A band-filling lower bound for the Kondo lattice model on the anisotropic triangular lattice at n = 7/4

Spin-½ electrons move on an infinite two-dimensional lattice. Each site i also has a localized spin ½, labelled i′. The bond vectors, in the lattice basis, are of two types:
  α (sides): (1,0), (0,1), with t = 1
  β (one diagonal): (1,1), with t = 0.3
Each site has six bonds.

  H = −Σ_bonds t T_ij + Σ_sites J_K S_i·S_i′,

with T_ij = Σ_σ (c†_iσ c_jσ + h.c.), n_i = n_i↑ + n_i↓ and S_i the spin at i. Here J_K = 4. There are n = 7/4 electrons per site, and e is the ground-state energy per site. How well does Pauli's principle for composite fermions bound e?

Bounds are rounded outwards (lower ones down, upper ones up). Gaps and percentages come from the printed numbers.

All sites are equivalent, so a ground state averaged over lattice symmetries and spin rotations has ⟨n_iσ⟩ = 7/8. Let F_i = (S_i′·σ)c_i, with σ the Pauli matrices, and y = S_i·S_i′. Summed over spin, c†F = 2y and F†F = (3/4)n_i − 2y. The mean anticommutators are 1 for c and 3/4 − 2⟨y⟩ for F, with no cross term, and ⟨y⟩ ≥ −3/16 makes the latter at most 9/8. For any μ and λ, H − (μ − 3λ/4)N is a quadratic form in (c, F), and each level ε of the hopping matrix gives it the block [[ε − μ, 1 + λ/2], [1 + λ/2, λ]]. Since 0 ≤ A†A ≤ {A, A†} for any sum A of these operators, the matching block of occupations lies between 0 and diag(1, 9/8). Its least energy f is the sum of the negative eigenvalues of that diagonal matrix times the form's block. They solve E² − τE + D = 0, with τ the product's trace and D its determinant. With both spins,
  e ≥ 1.75μ − 1.3125λ + 2 avg f(ε),
where avg is the mean over the levels.

The band is ε = −2 cos k₁ − 2 cos k₂ − 0.6 cos(k₁ + k₂). Let w sum the products of t over the walks of j steps from the origin to each site. By j:
    1: 1 on (−1,0), (0,−1), (0,1), (1,0); 0.3 on (−1,−1), (1,1). Σw² = 4.18.
    2: 4.18 on (0,0); 2 on (−1,−1), (−1,1), (1,−1), (1,1); 1 on (−2,0), (0,−2), (0,2), (2,0); 0.6 on (−2,−1), (−1,−2), (−1,0), (0,−1), (0,1), (1,0), (1,2), (2,1); 0.09 on (−2,−2), (2,2). Σw² = 40.3686.
    3: 9.54 on 4 sites; 3.681 on (−1,−1), (1,1); 3.6 on (0,0); 3.27 on 4 sites; 3 on 4 sites; 1.8 on 8 sites; 1 on 4 sites; 0.9 on 4 sites; 0.27 on 4 sites; 0.027 on (−3,−3), (3,3). Σw² = 516.33058.
    4: 40.3686 on (0,0); 27.24 on (−1,−1), (1,1); 26.16 on (−1,1), (1,−1); 17.62 on 4 sites; 14.724 on 4 sites; 11.124 on 4 sites; 8.1924 on (−2,−2), (2,2); 6 on (−2,2), (2,−2); 5.08 on 4 sites; 4.8 on 4 sites; 4 on 4 sites; 3.708 on 4 sites; 3.6 on 4 sites; 1.2 on 4 sites; 1.08 on (−3,−3), (3,3); 1 on 4 sites; 0.54 on 4 sites; 0.108 on 4 sites; 0.0081 on (−4,−4), (4,4). Σw² ≈ 7672.1.
The moment M_j = avg ε^j is (−1)^j w at the start, and M_2j = Σw². These and longer walks give M_1 = 0, M_2 = 4.18, M_3 = −3.6, M_4 = 40.3686, M_5 = −75.24, M_6 = 516.33058, M_7 ≈ −1398.1 and M_8 ≈ 7672.1. Numbers marked ≈ are rounded from exact fractions, which the later steps use.

A site's |t| add up to 4.6, so x = ε/4.6 lies in [−1, 1], and any polynomial p(x) ≤ f there gives a bound. It suffices that p ≤ 0, p ≤ τ and p² − τp + D ≥ 0, which exact root isolation confirms. The mean of x^j is M_j/4.6^j, shown rounded where it is long.
  μ = 4, λ = −0.2: τ = ε − 4.225, D = −0.225ε − 0.01125, p = −0.855x² + 4.261x − 4.259, and 7.2625 + 2(−4.259 − 0.855 × 0.19754) gives e ≥ −1.5933.
  μ = 3.2, λ = −0.3: τ = ε − 3.5375, D = −0.3375ε + 171/640, p = −0.556x⁴ − 0.987x³ − 0.518x² + 4.529x − 3.541, and 959/160 + 2(−3.541 − 0.518 × 0.19754 − 0.987 × (−0.036985) − 0.556 × 0.090160) gives e ≥ −1.3202.
  μ = 3.2, λ = −0.3: τ = ε − 3.5375, D = −0.3375ε + 171/640, p = 0.37x⁶ + 0.316x⁵ − 0.782x⁴ − 1.154x³ − 0.478x² + 4.546x − 3.54, and 959/160 + 2(−3.54 − 0.478 × 0.19754 − 1.154 × (−0.036985) − 0.782 × 0.090160 + 0.316 × (−0.036531) + 0.37 × 0.054498) gives e ≥ −1.3136.
For the last, with each entry rounded from its exact value:
ε | τ | D | roots | f | p
−4.6 | −8.1375 | 1.8197 | −7.9074, −0.2301 | −8.1375 | −8.1380
−3.45 | −6.9875 | 1.4316 | −6.7762, −0.2113 | −6.9875 | −6.9881
−2.3 | −5.838 | 1.043 | −5.653, −0.185 | −5.838 | −5.841
−1.15 | −4.6875 | 0.6553 | −4.5433, −0.1442 | −4.6875 | −4.6916
0 | −3.5375 | 0.2672 | −3.4603, −0.0772 | −3.5375 | −3.5400
1.15 | −2.388 | −0.121 | −2.437, 0.050 | −2.437 | −2.454
2.3 | −1.238 | −0.509 | −1.563, 0.326 | −1.563 | −1.564
3.45 | −0.088 | −0.897 | −0.992, 0.904 | −0.992 | −0.993
4.6 | 1.063 | −1.285 | −0.721, 1.783 | −0.721 | −0.722

Upper bounds come from trial states. Uncorrelated sites, filled at random so as to minimize just the on-site terms, have energy −0.75. A Fermi sea among frozen local spins (a net spin of 0.38 per site) gives e ≤ −0.8575. Separate strips holding 2/3 of the bonds, in matrix-product states of bond dimension 120, give e ≤ −1.1209. A gap is the distance from a lower bound to −1.1209, relative to the energy −0.75 + 1.1209 = 0.3709 gained over the uncorrelated sites.

Higher degrees use longer walks:
highest degree allowed | μ | λ | lower bound | gap | seconds
2 | 4 | −0.2 | −1.5933 | 127% | 0.2
4 | 3.2 | −0.3 | −1.3202 | 54% | 0.2
6 | 3.2 | −0.3 | −1.3136 | 52% | 0.2
8 | 3.16 | −0.3 | −1.3085 | 51% | 0.3
12 | 3.15 | −0.3 | −1.3056 | 50% | 0.4
16 | 3.15 | −0.31 | −1.3033 | 49% | 0.5
24 | 3.14 | −0.31 | −1.3017 | 49% | 2

Bounding the two parts of H separately gives −0.7308 for the free band (at degree 24) and −0.75 for the on-site term, or −1.4808 together, a gap of 97%. The table's last row closes 50% of that. With λ = 0, which leaves out the identity for F†F, degree 24 gives −1.6267 in place of −1.3017.

Anderson's bound instead spreads one cell of H − μN over equivalent terms of an operator h on the sites 00 01 10 11, numbered from 1, and takes its lowest level over all particle numbers. Sites are named by position, so 10 is the site at (1,0). The best weights, at μ = 5.58, round to
  h = −2(T_12 + T_13 + T_24 + T_34)/4 − 0.3 T_14 + 1.78(S_1·S_1′ + S_4·S_4′)/2 + 2.22(S_2·S_2′ + S_3·S_3′)/2 − 2.43(n_1 + n_4)/2 − 3.15(n_2 + n_3)/2.
With 0, 1, 2, … electrons the lowest levels are about 0.00, −3.07, −5.68, −7.69, −9.33, −10.27, −10.91, −11.162, −11.160. The proved minimum gives e ≥ −11.1624 + 5.58 × 1.75 = −1.3974.
Below, J_K varies, and new upper bounds are from mean-field states or uncorrelated sites.
J_K | separate parts | degree 24 | cluster | upper bound
1 | −0.9183 | −0.8107 | −0.9599 | −0.7345
2 | −1.1058 | −0.9586 | −1.0928 | −0.7600
4 | −1.4808 | −1.3017 | −1.3974 | −1.1209
8 | −2.2308 | −2.0311 | −2.0763 | −1.5000
16 | −3.7308 | −3.5195 | −3.5408 | −3.0000
The cluster never beats the degree-24 bound here.

Result: −1.3017 ≤ e ≤ −1.1209, a gap of 49%. The lower bound comes from band filling at degree 24, by a separate certificate that is not shown. The best mean-field energy found, −0.8575, is too high by 0.2634 to 0.4442.